Temple and Lehmann bounds for the Deutsch potential in the s wave

In the continuum in three dimensions, H = −½∇² + V(r) in atomic units, with V(r) = −(1 − e^(−0.02r))/r. Bound the lowest level E with ℓ = 0, using N-term polynomials in r times r e^(−0.06r) or in r² times r e^(−0.001r²) as reduced radial functions. Errors are relative to the binding energy.

Bounds are rounded outwards (lower ones down, upper ones up), and Temple's parameter ρ is rounded down. Errors and the gap come from the printed numbers.

Temple's bound, E ≥ ⟨H⟩ − σ²/(ρ − ⟨H⟩) with σ² = ⟨H²⟩ − ⟨H⟩², follows from (H − E)(H − ρ) ≥ 0. It needs a ρ above ⟨H⟩ and no higher than the rest of this sector's spectrum. Interval arithmetic shows V ≥ −0.009166 − 0.0000162288/sinh²(0.021r) − 0.00900480105 sech²(0.021r). That Pöschl–Teller potential, a constant plus ½[α²s(s − 1)/sinh²(αr) − α²b(b + 1) sech²(αr)] with α = 0.021, s = 0.92 and b = 5.91, adds ½[−α²(b − s − 2n)²] to that constant for n nodes. It therefore has its second level at −0.009166 + ½[−(0.021·2.99)²] ≈ −0.011137, so take ρ = −0.0112. For reference, node counting gives −0.0143478026 < E < −0.0143478025. The tables give the N-term Ritz upper bound, that state's variance and Temple bound, and Lehmann's lower bound. Brackets give errors from the middle of the node count's interval.

For u = r e^(−0.06r), Hu/u = −0.94/r − 0.0018 + e^(−0.02r)/r. ⟨1/r⟩ = 3/50 = 0.06 and ⟨e^(−0.02r)/r⟩ = 54/1225 ≈ 0.044081633, so ⟨H⟩ ≈ −0.014118367. The square is 0.8836/r² + 0.003384/r + 0.00000324 − 1.88e^(−0.02r)/r² − 0.0036e^(−0.02r)/r + e^(−0.04r)/r², so ⟨H²⟩ ≈ 0.0063619200 + 0.0002030400 + 0.0000032400 − 0.0116022857 − 0.0001586939 + 0.0054000000 ≈ 0.0002072204 and σ² ≈ 7.8921×10⁻⁶. Temple subtracts (7.8921×10⁻⁶)/0.0029184 ≈ 0.002704.
With u normalized and ru added, the matrices of 1, H and H² are S ≈ [[1, 25], [25, 833.333]], H ≈ [[−0.0141184, −0.355262], [−0.355262, −11.0056]] and G ≈ [[0.00020722, 0.00494794], [0.00494794, 0.149494]]. From the unrounded entries, Ritz's equation is λ² + 0.0240375λ + 0.000140016 ≈ 0. Lehmann's bound, the best Temple bound in the span, is the root below ρ of det(G − ρH − λ(H − ρS)), here λ² − 0.0163152λ − 0.000444884 ≈ 0.
N | Ritz | its σ² | its Temple bound | Lehmann
1 | −0.01411 (1.7%) | 7.89×10⁻⁶ | −0.0169 (18%) | −0.0169 (18%)
2 | −0.01412 (1.6%) | 6.42×10⁻⁶ | −0.0164 (14%) | −0.01446 (0.78%)
3 | −0.014300 (0.33%) | 6.09×10⁻⁷ | −0.01450 (1.1%) | −0.014365 (0.12%)
4 | −0.0143439 (0.027%) | 2.23×10⁻⁷ | −0.014415 (0.47%) | −0.014362 (0.099%)
6 | −0.0143461 (0.012%) | 1.25×10⁻⁷ | −0.014386 (0.27%) | −0.0143523 (0.031%)
8 | −0.014347771 (0.00022%) | 1.45×10⁻⁹ | −0.01434824 (0.0030%) | −0.01434800 (0.0014%)
At N = 8 (40 ms), the Ritz state's innermost 1% of probability carries 69% of σ², and its outermost 1% carries 16%. The node count's ρ = −0.01098 would take Lehmann's bound to −0.014347838 (0.00025%).

For u = r e^(−0.001r²), Hu/u = −1/r + 0.003 − 0.000002r² + e^(−0.02r)/r. ⟨1/r⟩ = √5/(25√π) ≈ 0.050462650, ⟨r²⟩ = 750 and ⟨e^(−0.02r)/r⟩ ≈ 0.034655115, so ⟨H⟩ ≈ −0.014307535. The square is 1/r² − 0.006/r + 0.000009 + 0.000004r − 0.000000012r² + 0.000000000004r⁴ − 2e^(−0.02r)/r² + 0.006e^(−0.02r)/r − 0.000004r e^(−0.02r) + e^(−0.04r)/r², so ⟨H²⟩ ≈ 0.004000000000 − 0.000302775903 + 0.000009000000 + 0.000100925301 − 0.000009000000 + 0.000003750000 − 0.006323014109 + 0.000207930691 − 0.000056968207 + 0.002575153089 ≈ 0.000205000862 and σ² ≈ 2.9530×10⁻⁷. Temple subtracts (2.9530×10⁻⁷)/0.0031075 ≈ 0.00009503.
Adding r²u gives S ≈ [[1, 750], [750, 937500]], H ≈ [[−0.0143075, −10.6143], [−10.6143, −11916.1]] and G ≈ [[0.000205001, 0.150856], [0.150856, 154.823]]. From the unrounded entries, Ritz's equation is λ² + 0.02508802λ + 0.0001542060 ≈ 0. Lehmann's is λ² + 0.02357524λ + 0.0001321246 ≈ 0.
N | Ritz | its σ² | its Temple bound | Lehmann
1 | −0.014307 (0.28%) | 2.953×10⁻⁷ | −0.014403 (0.38%) | −0.014403 (0.38%)
2 | −0.014317 (0.21%) | 2.56×10⁻⁷ | −0.014400 (0.36%) | −0.014400 (0.36%)
3 | −0.0143426 (0.036%) | 7.96×10⁻⁸ | −0.014368 (0.14%) | −0.014364 (0.11%)
4 | −0.0143450 (0.020%) | 5.00×10⁻⁸ | −0.014361 (0.092%) | −0.014361 (0.092%)
6 | −0.01434721 (0.0041%) | 1.70×10⁻⁸ | −0.0143527 (0.034%) | −0.0143524 (0.032%)
8 | −0.01434760 (0.0014%) | 7.82×10⁻⁹ | −0.0143501 (0.016%) | −0.0143501 (0.016%)
At N = 8 (1.1 s), the Ritz state's innermost 1% of probability carries 35% of σ², and its outermost 1% carries 8%.

With ρ = −0.0112, the tables give at best −0.01434800 ≤ E ≤ −0.014347771, a gap of 0.0016%.